An electron in a layer with a magnetic field and a Neumann wall: local-energy bounds

In effective atomic units, H = −½ d²/dz² + 0.125(z − 2)² acts in the 1D continuum region 0 < z < 4, with ψ = 0 at z = 0 and ∂ψ/∂z = 0 at z = 4. A magnetic field B = 0.5 lies in the plane of the walls, and the momentum along them centres its parabola at z = 2. Bound E, the lowest level, from both sides.

Bounds, including intermediate ones, are rounded outwards (lower ones down, upper ones up). Gaps and shortfalls come from the printed numbers.

Since 0.5 − ½z + 0.125z² ≥ 0, and the lowest level without it is at least 0.0771, E ≥ 0.07710.

Put z = 4x and write ψ = f(x). On 0 < x < 1,
  Hf = [−f″ + (16 − 64x + 64x²)f]/32.
The boundary conditions are f(0) = 0 and f′(1) = 0. If f > 0 inside, E lies between the extremes of the local energy e = Hf/f (Barta). For e to stay finite, f needs f″(0) = 0.

For f = a₀ + a₁x + a₂x² + a₃x³ that means a₀ = 0, a₂ = 0 and a₁ + 2a₂ + 3a₃ = 0, so f = 3x − x³ = x(3 − x²). Then e = (27 − 96x + 88x² + 32x³ − 32x⁴)/(48 − 16x²), which is least near x = 0.49 and greatest at x = 1, so 0.068 ≤ E ≤ 0.59375.

Degree 5 allows:
  f = x(2 + 2x² − 7x³ + 4x⁴) = 2x + 2x³ − 7x⁴ + 4x⁵,
  f′ = 2 + 6x² − 28x³ + 20x⁴,
  f″ = 12x − 84x² + 80x³,
  32·Hf = 20x − 44x² + 80x³ − 240x⁴ + 640x⁵ − 704x⁶ + 256x⁷,
  e = (5 − 11x + 20x² − 60x³ + 160x⁴ − 176x⁵ + 64x⁶)/(16 + 16x² − 56x³ + 32x⁴).
Expand both polynomials in x^j(1 − x)^(6 − j):
j | numerator | denominator | ratio
0 | 5 | 16 | 0.313
1 | 19 | 96 | 0.198
2 | 40 | 256 | 0.156
3 | 10 | 328 | 0.030
4 | 65 | 200 | 0.325
5 | 19 | 56 | 0.339
6 | 2 | 8 | 0.250
The denominators are positive, so f has no other zero and e is a weighted mean of the ratios. Rows 3 and 5, rounded outwards, prove 0.030 ≤ E ≤ 0.340. Subdivision sharpens that to 0.159 ≤ E ≤ 0.313, with e least near x = 0.41.

Degree 9 does better:
  f = x(7 + 10x² − 33x³ + 11x⁴ + 4x⁵ + 27x⁶ − 34x⁷ + 11x⁸) = 7x + 10x³ − 33x⁴ + 11x⁵ + 4x⁶ + 27x⁷ − 34x⁸ + 11x⁹,
  f′ = 7 + 30x² − 132x³ + 55x⁴ + 24x⁵ + 189x⁶ − 272x⁷ + 99x⁸,
  f″ = 60x − 396x² + 220x³ + 120x⁴ + 1134x⁵ − 1904x⁶ + 792x⁷,
  32·Hf = 52x − 52x² + 388x³ − 1288x⁴ + 1794x⁵ − 848x⁶ + 88x⁷ − 2016x⁸ + 4080x⁹ − 2880x¹⁰ + 704x¹¹,
  e = (26 − 26x + 194x² − 644x³ + 897x⁴ − 424x⁵ + 44x⁶ − 1008x⁷ + 2040x⁸ − 1440x⁹ + 352x¹⁰)/(112 + 160x² − 528x³ + 176x⁴ + 64x⁵ + 432x⁶ − 544x⁷ + 176x⁸).
Expand both polynomials in x^j(1 − x)^(10 − j):
j | numerator | denominator | ratio
0 | 26 | 112 | 0.2321
1 | 234 | 1120 | 0.2089
2 | 1130 | 5200 | 0.2173
3 | 3092 | 14192 | 0.2179
4 | 5097 | 24480 | 0.2082
5 | 5574 | 27216 | 0.2048
6 | 4603 | 19632 | 0.2345
7 | 2128 | 9264 | 0.2297
8 | 637 | 2848 | 0.2237
9 | 124 | 528 | 0.2348
10 | 11 | 48 | 0.2292
Rows 5 and 9, rounded outwards, prove 0.2048 ≤ E ≤ 0.2349. Subdivision sharpens that to 0.2141 ≤ E ≤ 0.2322, with e least near x = 0.35.

The next level is Δ ≈ 0.649 higher. Polynomials fitted to flatten e about a numerical solution's energy, checked exactly, give:
degree | lower | upper | gap/Δ | seconds
5 | 0.16 | 0.29 | 0.20 | 0.009
7 | 0.214 | 0.232 | 0.028 | 0.01
9 | 0.2218 | 0.2233 | 0.0023 | 0.01
11 | 0.222486 | 0.222584 | 1.5e-4 | 0.05
14 | 0.22253449 | 0.22253510 | 9.4e-7 | 0.03

At E ≈ 0.2225 the eigenfunction's series begins x + 1.48x³ − 5.33x⁴ + 3.86x⁵, and f/7 begins x + 1.43x³ − 4.71x⁴ + 1.57x⁵. The printed f of degree 9 has ⟨z⟩ ≈ 2.563, against 2.548 for the eigenfunction (both uncertified). Its bounds are 0.028 Δ apart, while its mean energy is only 7.9e-5 Δ above E (from unrounded values). The comparison bound falls short of the best upper bound by 0.22 Δ (potential's minimum).

The lowest level of H + gz is concave in g, with slope ⟨z⟩. Local-energy bounds put it above 0.2250818 at g = 0.001, above 0.2199856 at g = −0.001 and below 0.2225348 at g = 0. The two chords give 2.5470 ≤ ⟨z⟩ ≤ 2.5492.